Two strictly correlated electrons in an exponential cloud

In continuous three-dimensional space, two electrons have a density ρ ∝ exp(−2r). Pairs at distance d repel with w = exp(−d/2)/d. V is the least mean repulsion of any plan, a joint distribution of the two positions with density ρ.

Bounds on the repulsion are rounded outwards (lower ones down, upper ones up). Gaps come from the printed numbers.

The distance is at most r₁ + r₂, with equality on opposite sides of the centre. Its mean is therefore at most ∫rρ = 3, and as w is falling and convex, V ≥ w(∫rρ) ≥ 0.0743. Convexity also makes it best to match small radii with large ones, since swapping partners brings two distances closer together whenever one pair has both larger radii. With N(r) the mean number within r, the optimal plan has N(r₁) = t and N(r₂) = 2 − t, for t uniform in (0, 1). The two radii meet at r = 1.34.

To bound its energy, cut t into K equal slices. Since w is convex, a pair's mean repulsion in a slice is at least w at its mean distance (Jensen), and at most the chord of w there, drawn across all distances that the positions' ranges allow (w at the least, if they are unbounded). For K = 5, with the chords from unrounded radii:
t | inner radius | outer radius | mean distance | repulsion ≥ | ≤
0 to 0.2 | 0 to 0.551 | 2.66 to ∞ | 0.388 + 3.34 | 0.0415 | 0.0994
0.2 to 0.4 | 0.551 to 0.768 | 2.14 to 2.66 | 0.66335 + 2.3742 | 0.0720 | 0.0760
0.4 to 0.6 | 0.768 to 0.957 | 1.81 to 2.14 | 0.8632 + 1.965 | 0.0859 | 0.0885
0.6 to 0.8 | 0.957 to 1.14 | 1.55 to 1.81 | 1.049 + 1.676 | 0.0939 | 0.0960
0.8 to 1 | 1.14 to 1.34 | 1.34 to 1.55 | 1.239 + 1.442 | 0.0976 | 0.0995

Averaging over the slices, with the last upper bound standing for V in gap/V:
K | V ≥ | V ≤ | gap/V | time
1 | 0.0743 | 0.3833 | 391% | <0.01 s
2 | 0.0767 | 0.1493 | 92% | <0.01 s
5 | 0.07818 | 0.09188 | 17% | <0.01 s
20 | 0.07882 | 0.08014 | 1.7% | 0.02 s
100 | 0.078915 | 0.079017 | 0.13% | 0.08 s
500 | 0.0789247 | 0.0789337 | 0.011% | 0.4 s

The dual certificate is the Kantorovich potential u, with u′(r) = w′(r + f), where f is the partner's radius, and u(∞) = 0. Then u(r₁) + u(r₂) − w(d) is greatest on the plan, where it equals 0.2419, so V = ∫ρu − 0.2419. Uncertified values:
r | N(r) | f | w(r + f) | u(r) | u(f)
0.17 | 0.010 | 4.626 | 0.0190 | 0.2408 | 0.0200
0.31 | 0.050 | 3.609 | 0.0360 | 0.2380 | 0.0399
0.49 | 0.153 | 2.851 | 0.0563 | 0.2315 | 0.0667
0.67 | 0.304 | 2.35 | 0.0731 | 0.2219 | 0.0931
0.82 | 0.454 | 2.0385 | 0.0838 | 0.2120 | 0.1137
0.96 | 0.603 | 1.803 | 0.0909 | 0.2015 | 0.1313
1.1 | 0.755 | 1.606 | 0.0955 | 0.1902 | 0.1472
1.2 | 0.861 | 1.4842 | 0.0973 | 0.1818 | 0.1575
1.4 | 1.061 | 1.276 | 0.0980 | 0.1647 | 0.1753
1.7 | 1.321 | 1.03 | 0.0935 | 0.1395 | 0.1959
2.1 | 1.580 | 0.788 | 0.0817 | 0.1094 | 0.2143
2.9 | 1.857 | 0.475 | 0.0548 | 0.0645 | 0.2322